Comparing ten minima of two electrons on four charges 2/3

Two electrons move in the continuum around fixed charges 2/3, 2/3, 2/3 and 2/3. In atomic units Ĥ has their kinetic energy and all Coulomb energies, including C/R among the centres. E(R) is the lowest level of the symmetry named:
(a) X(1), X(2), X(3) and X(4) form a chain with bonds R, bond angles of 120° and a dihedral angle of 180°: ¹Ag of C2h
(b) The bonds X(1)–X(2) and X(3)–X(4) have length R and are perpendicular to each other and to the line between their midpoints, which are R apart: ¹A₁ of D2d
(c) The bonds X(1)–X(2) and X(3)–X(4) have length R and are perpendicular to each other and to the line between their midpoints, which are 3R/2 apart: ¹A₁ of D2d
(d) Two equilateral triangles of side R share the edge X(1)–X(2) and have their tips at X(3) and X(4), with a dihedral angle of 120°: ¹A₁ of C2v
(e) X(1), X(2), X(3) and X(4) lie on a line in that order, with spacing R: ¹Πu (transforming like x) or ¹Φu of D∞h
(f) X(1), X(2), X(3) and X(4) lie on a line in that order, with spacing R: ¹Σu⁺ (transforming like z) of D∞h
(g) X(1), X(2), X(3) and X(4) lie on a line in that order, with spacing R: ³Σg⁺ (totally symmetric) of D∞h
(h) X(1), X(2), X(3) and X(4) lie on a line in that order, with spacing R: ³Πu (transforming like x) or ³Φu of D∞h
(i) X(1), X(2), X(3) and X(4) lie on a line in that order, with spacing R: ³Σu⁺ (transforming like z) of D∞h
(j) X(2), X(3) and X(4) form an equilateral triangle, at a distance R from X(1) at its centre: ¹E′ of D3h
How do their minima over R compare?

Bounds are rounded outwards (lower ones down, upper ones up). Differences between minima and their percentages come from the printed bounds.

At sizes chosen from an uncertified scan of each curve, correlated Gaussians give upper bounds. Lower bounds come from Bazley's projection of the repulsion, or from Temple's inequality weighted by the inverse kinetic energy, with Bazley's bound on the next level of the same symmetry. Near each minimum:

curve | C | enclosures of E at sizes R
(a) | 3·(4/9)/1 + 2·(4/9)/1.732 + (4/9)/2.646 ≈ 2.015 | [−0.76869896, −0.76869504] at 1.67, [−0.76870650, −0.76870234] at 1.68, [−0.76869903, −0.76869517] at 1.686
(b) | 2·(4/9)/1 + 4·(4/9)/1.225 ≈ 2.340 | [−0.83921484, −0.83921221] at 1.685, [−0.83922042, −0.83921752] at 1.69, [−0.83921550, −0.83921177] at 1.697
(c) | 2·(4/9)/1 + 4·(4/9)/1.658 ≈ 1.961 | [−0.79204304, −0.79204009] at 1.504, [−0.79204853, −0.79204533] at 1.51, [−0.79204205, −0.79203875] at 1.516
(d) | 5·(4/9)/1 + (4/9)/1.5 ≈ 2.519 | [−0.83406126, −0.83405914] at 1.836, [−0.83406598, −0.83406369] at 1.84, [−0.83406090, −0.83405879] at 1.849
(e) | 3·(4/9)/1 + 2·(4/9)/2 + (4/9)/3 ≈ 1.926 | [−0.377501, −0.377307] at 2.95, [−0.379606, −0.378730] at 3.27, [−0.377671, −0.377447] at 3.65
(f) | 3·(4/9)/1 + 2·(4/9)/2 + (4/9)/3 ≈ 1.926 | [−0.54718649, −0.54717709] at 3.085, [−0.54720016, −0.54719213] at 3.12, [−0.54718839, −0.54717980] at 3.15
(g) | 3·(4/9)/1 + 2·(4/9)/2 + (4/9)/3 ≈ 1.926 | [−0.53420688, −0.53420121] at 3.98, [−0.53421826, −0.53421245] at 4.02, [−0.53420764, −0.53420049] at 4.055
(h) | 3·(4/9)/1 + 2·(4/9)/2 + (4/9)/3 ≈ 1.926 | [−0.3986117, −0.3985420] at 2.9, [−0.3987582, −0.3986753] at 2.99, [−0.3986159, −0.3985371] at 3.08
(i) | 3·(4/9)/1 + 2·(4/9)/2 + (4/9)/3 ≈ 1.926 | [−0.67132247, −0.67132066] at 2.39, [−0.67132672, −0.67132451] at 2.4, [−0.67132261, −0.67132047] at 2.408
(j) | 3·(4/9)/1 + 3·(4/9)/1.732 ≈ 2.103 | [−0.5364820, −0.5364029] at 3.5, [−0.5366344, −0.5365524] at 3.61, [−0.5364724, −0.5363977] at 3.73

Scaling lengths by R turns R²Ĥ into a kinetic energy plus R times a fixed potential, so R²E is concave and lies above its chords. The chords through those sizes bound the minimum, and chords through further ones, which are not listed, show that E is higher in the rest of the range given. Where that range is open at one end or both, bounds without the electrons' repulsion cover what remains. A minimum over less than all R may be only local.

curve | sizes solved | range | R at the minimum | minimum | above (b)
(a) | 13 | all R | 1.67 to 1.686 | [−0.7687102, −0.76870234] | [0.07050732, 0.07051966] (±0.0088%)
(b) | 12 | all R | 1.685 to 1.697 | [−0.8392220, −0.83921752] | —
(c) | 13 | all R | 1.504 to 1.516 | [−0.7920496, −0.79204533] | [0.04716792, 0.04717667] (±0.0093%)
(d) | 12 | all R | 1.836 to 1.849 | [−0.8340688, −0.83406369] | [0.00514872, 0.00515831] (±0.093%)
(e) | 6 | R ≤ 3.65 | 2.95 to 3.65 | [−0.37995, −0.378730] | [0.45926752, 0.4604920] (±0.13%)
(f) | 15 | R ≤ 13 | 3.085 to 3.15 | [−0.5472115, −0.54719213] | [0.29200602, 0.29202987] (±0.0041%)
(g) | 14 | R ≤ 12 | 3.98 to 4.055 | [−0.5342266, −0.53421245] | [0.30499092, 0.30500955] (±0.0031%)
(h) | 11 | R ≤ 12 | 2.9 to 3.08 | [−0.398794, −0.3986753] | [0.44042352, 0.4405467] (±0.014%)
(i) | 12 | R ≤ 9 | 2.39 to 2.408 | [−0.6713280, −0.67132451] | [0.16788952, 0.16789749] (±0.0024%)
(j) | 11 | R ≤ 10 | 3.5 to 3.73 | [−0.536708, −0.5365524] | [0.30250952, 0.3026696] (±0.026%)

The minima are ordered (b) < (d) < (c) < (a) < (i) < (f) < (j) < (g) < (h) < (e). At R = 1.69, (b) is at least 0.00514872 below each of the others anywhere in its range. Nothing is proved about other shapes.